Ground state of 5 logarithmic charges on the interval (−1, 2) beside 3 fixed charges

5 classical unit charges move on the interval (−1, 2), with the pair energy −ln|x − x′|. Each also has the energy U(x) = −(3/2) ln|x + 1| − 3 ln|x| − (3/2) ln|x − 2|, from a charge 3/2 fixed at −1, a charge 3 fixed at 0 and a charge 3/2 fixed at 2. Find the lowest energy E₀, and how many charges lie on each side of 0.

Bounds, including the cost of any other n, are rounded outwards (lower ones down, upper ones up). Gaps come from the printed bounds.

With the order fixed, and the number n of charges left of 0, every term is convex, so the energy lies above its tangent plane and a stationary point is that sector's minimum. Following Stieltjes, let y = Π(x − x_i). The force on x_i from the other mobile charges is y″/(2y′), and must equal U′ = −(3/2)/(x + 1) − 3/x − (3/2)/(x − 2). So (x³ − x² − 2x)y″ + (12x² − 9x − 12)y′ vanishes at all 5 zeros of y, and is a multiple of y. The leading power fixes the factor as 80x + λ, with λ still free.

Moving 80xy to the left leaves a tridiagonal eigenvalue problem for λ:
1 ↦ −80x
x ↦ −68x² − 9x − 12
x² ↦ −54x³ − 20x² − 28x
x³ ↦ −38x⁴ − 33x³ − 48x²
x⁴ ↦ −20x⁵ − 48x⁴ − 72x³
x⁵ ↦ −65x⁵ − 100x⁴
The leading minors of λ minus this matrix, by the three-term recursion, are
λ
λ² + 9λ − 960
λ³ + 29λ² − 2684λ − 19200
λ⁴ + 62λ³ − 4319λ² − 131100λ + 1854720
λ⁵ + 110λ⁴ − 4079λ³ − 417756λ² + 2905344λ + 141557760
λ⁶ + 175λ⁵ + 1071λ⁴ − 806891λ³ − 15610796λ² + 592605120λ + 5491814400

The last has 6 real roots. Each gives a y with a different n, as isolating its zeros in interval arithmetic shows, so every sector is covered. Σx and E use the unrounded zeros.
λ | Σx | zeros | n | E, at least
−125.084 | −3.004 | −0.919, −0.79, −0.622, −0.433, −0.241 | 5 | 22.9307
−82.249 | −0.862 | −0.901, −0.745, −0.542, −0.316, 1.641 | 4 | 10.6634
−43.571 | 1.071 | −0.876, −0.68, −0.424, 1.309, 1.743 | 3 | 2.7343
−8.238 | 2.838 | −0.838, −0.576, 0.999, 1.459, 1.793 | 2 | −1.3014
25.253 | 4.513 | −0.767, 0.735, 1.174, 1.546, 1.825 | 1 | −1.652721
58.89 | 6.194 | 0.532, 0.919, 1.288, 1.607, 1.849 | 0 | 1.7713
Each sector attains its E, so −1.652721 ≤ E₀ ≤ −1.652720, with n = 1. Any other n costs at least 0.35 more. For n = 1, y ≈ x⁵ − 4.513x⁴ + 6.067x³ − 0.5284x² − 3.931x + 1.868.

Cluster bounds, for comparison. Averaging over all subsets of m charges, E is 20/(m(m − 1)) times the mean energy of a subset in the weaker field tU, with t = (m − 1)/4. The same equation gives a subset's minimum. The last column is the gap per pair, relative to the unit coupling.
m | t | best positions | minimum | factor | lower bound | gap
2 | 1/4 | −0.757, 1.632 | −0.86726 | 10 | −8.673 | 70%
3 | 1/2 | −0.764, 1.077, 1.751 | −1.56974 | 10/3 | −5.233 | 36%
4 | 3/4 | −0.766, 0.852, 1.399, 1.799 | −1.86178 | 5/3 | −3.103 | 15%